The monomer–dimer gas on the floret pentagonal lattice with two types of bond

The infinite floret pentagonal lattice has sites A to I in each cell (r₁,r₂). With a bare letter meaning cell 0, the bonds of type 1 are the translates of A–B, A–D, A–I(0,−1), B–E, C–D, C–F(−1,0), E–F, F–G and G–I; those of type 2 are the translates of B–H(1,−1), C–H(0,−1), D–H, E–H, G–H(1,0) and H–I. Dimers cover bonds, no two sharing a site, with activity 3z on type 1 and z on type 2, where z = 1. Bound the pressure p = lim (ln Z)/N per site.

Bounds are rounded outwards (lower ones down, upper ones up). Gaps and percentages come from the printed numbers.

By Heilmann–Lieb the matching polynomial's roots are real, with squares x ≤ 4×6 = 24, as a path continues along bonds of total weight at most 6. So p is the mean of g(x) = ½ ln(1 + x), whose derivatives alternate in sign. By Godsil, ⟨xᵏ⟩ counts closed walks of length 2k on the tree of self-avoiding paths, each outward step weighted by its activity over z.

From A or F, the paths of 1, 2, … steps weigh 9, 36, 153, 891, 3942, and the closed walks of 2, 4, … steps 9, 9² + 3×3×4 = 117, 9³ + 2×9×36 + 3×3×4² + 153 = 1674, then 25299 and 397143.
From B, C, D, E, G or I, the paths of 1, 2, … steps weigh 7, 35, 171, 762, 3693, and the closed walks of 2, 4, … steps 7, 7² + 3×6 + 3×4 + 5 = 84, 7³ + 2×7×35 + 3×6² + 3×4² + 5² + 171 = 1185, then 18009 and 285660.
From H, the paths of 1, 2, … steps weigh 6, 36, 180, 846, 3348, and the closed walks of 2, 4, … steps 6, 6² + 6×6 = 72, 6³ + 2×6×36 + 6×6² + 180 = 1044, then 16470 and 271350.
With six rings of 5 bonds per cell, of total weight 162, the mean first departs from that on the tree of all non-reversing paths at k = 5: 309024 − 10×162/9 = 308844.

For k = 0, 1, …, the moments mₖ = ⟨xᵏ⟩ begin 1, 22/3, 90, 1278, 19458, 308844, 5042538, 84052890. The means of (24 − x)xᵏ begin 50/3, 86, 882, 11214, 158148, 2369718.

A Gauss, Radau or Lobatto rule replaces the spectrum by a few weighted nodes with the same moments up to order K, fixing none, one or both ends of x's range as nodes. The others are the roots of a polynomial that is orthogonal under the weight which vanishes at those ends. The rule integrates a Hermite interpolant of g, whose remainder has one sign, so rules with a node at 0 give lower bounds and the others upper bounds.
K = 1: Lobatto gives (25/36) g(0) + (11/36) g(24), so p ≥ 0.491.
   Gauss gives g(22/3), so p ≤ 1.061.
K = 2: Radau gives (163/405) g(0) + (242/405) g(135/11), so p ≥ 0.772.
   Radau gives 0.8846 g(129/25) + (163/1413) g(24) ≈ 0.804 + 0.186, so p ≤ 0.990.
K = 3: Lobatto gives (913/2646) g(0) + 0.6101 g(441/43) + (53/1182) g(24) ≈ 0 + 0.7385 + 0.0722, so p ≥ 0.810.
   Gauss, from the roots of 163x² − 2781x + 5724, gives 0.5976 g(2.394) + 0.4024 g(14.67) ≈ 0.365 + 0.554, so p ≤ 0.919.
K = 4: Radau, from the roots of 53x² − 1153x + 4914, gives 0.2500 g(0) + 0.45644 g(5.818) + 0.29352 g(15.94) ≈ 0 + 0.438 + 0.415, so p ≥ 0.853.
   Radau, from the roots of 913x² − 13881x + 23310, gives 0.5397 g(1.922) + 0.4432 g(13.28) + 0.01706 g(24) ≈ 0.2894 + 0.5892 + 0.0275, so p ≤ 0.907.
K = 5: Lobatto, from the roots of 1036x² − 20611x + 76293, gives 0.2254 g(0) + 0.4302 g(4.917) + 0.3377 g(14.98) + 0.006658 g(24) ≈ 0 + 0.382 + 0.468 + 0.011, so p ≥ 0.861.
   Gauss, from the roots of 388x³ − 10363x² + 68769x − 67500, gives 0.4216 g(1.183) + 0.3579 g(8.782) + 0.2205 g(16.74) ≈ 0.165 + 0.408 + 0.317, so p ≤ 0.890.
K = 6: Radau, from the roots of 1250x³ − 39614x² + 357039x − 794907, gives 0.1816 g(0) + 0.3567 g(3.323) + 0.29469 g(11.049) + 0.1670 g(17.32) ≈ 0 + 0.2611 + 0.3667 + 0.2428, so p ≥ 0.870.
   Radau, from the roots of 54310x³ − 1343266x² + 7994727x − 6709095, gives 0.38795 g(1.0006) + 0.3467 g(7.701) + 0.2627 g(16.03) + 0.002670 g(24) ≈ 0.1345 + 0.3750 + 0.3724 + 0.0043, so p ≤ 0.887.

Gaps are relative to the last row's midpoint, p ≈ 0.877, and some odd K are skipped.
K | p ≥ | p ≤ | gap/p
6 | 0.870 | 0.887 | 1.9%
7 | 0.8724 | 0.8811 | 0.99%
8 | 0.8751 | 0.8801 | 0.57%
10 | 0.8766 | 0.8783 | 0.19%
12 | 0.87708 | 0.87764 | 0.064%
13 | 0.87714 | 0.87747 | 0.038%
These rules and 13 exact moments took 0.3 s. The Mayer series begins 11/3 − 45/2 + 213 − 9729/4 ≈ −2238, with growing terms. Over a range of z, K = 8 gives:
z | p ≥ | p ≤
1/4 | 0.443046 | 0.443147
1/2 | 0.64165 | 0.64260
1 | 0.8751 | 0.8801
2 | 1.134 | 1.151
4 | 1.410 | 1.448
10 | 1.788 | 1.870

The covered share of the sites is ρ = ⟨zx/(1 + zx)⟩. Its derivatives in x alternate too, and the rules without the top node are Padé approximants. These are the first few.
ρ ≤ 22z/(3 + 22z) = 0.8800
ρ ≥ 242z/(33 + 405z) ≥ 0.5525
ρ ≤ (3586z + 17172z²)/(489 + 8343z + 17172z²) ≤ 0.7983
ρ ≥ (1166z + 11056z²)/(159 + 3459z + 14742z²) ≥ 0.6656
ρ ≤ (8536z + 123226z² + 202500z³)/(1164 + 31089z + 206307z² + 202500z³) ≤ 0.7579
K = 13 gives 0.7232 ≤ ρ ≤ 0.7253. The Bethe approximation, which ignores rings, gives p ≈ 0.87791, and that lies 0.050% of p above the upper bound.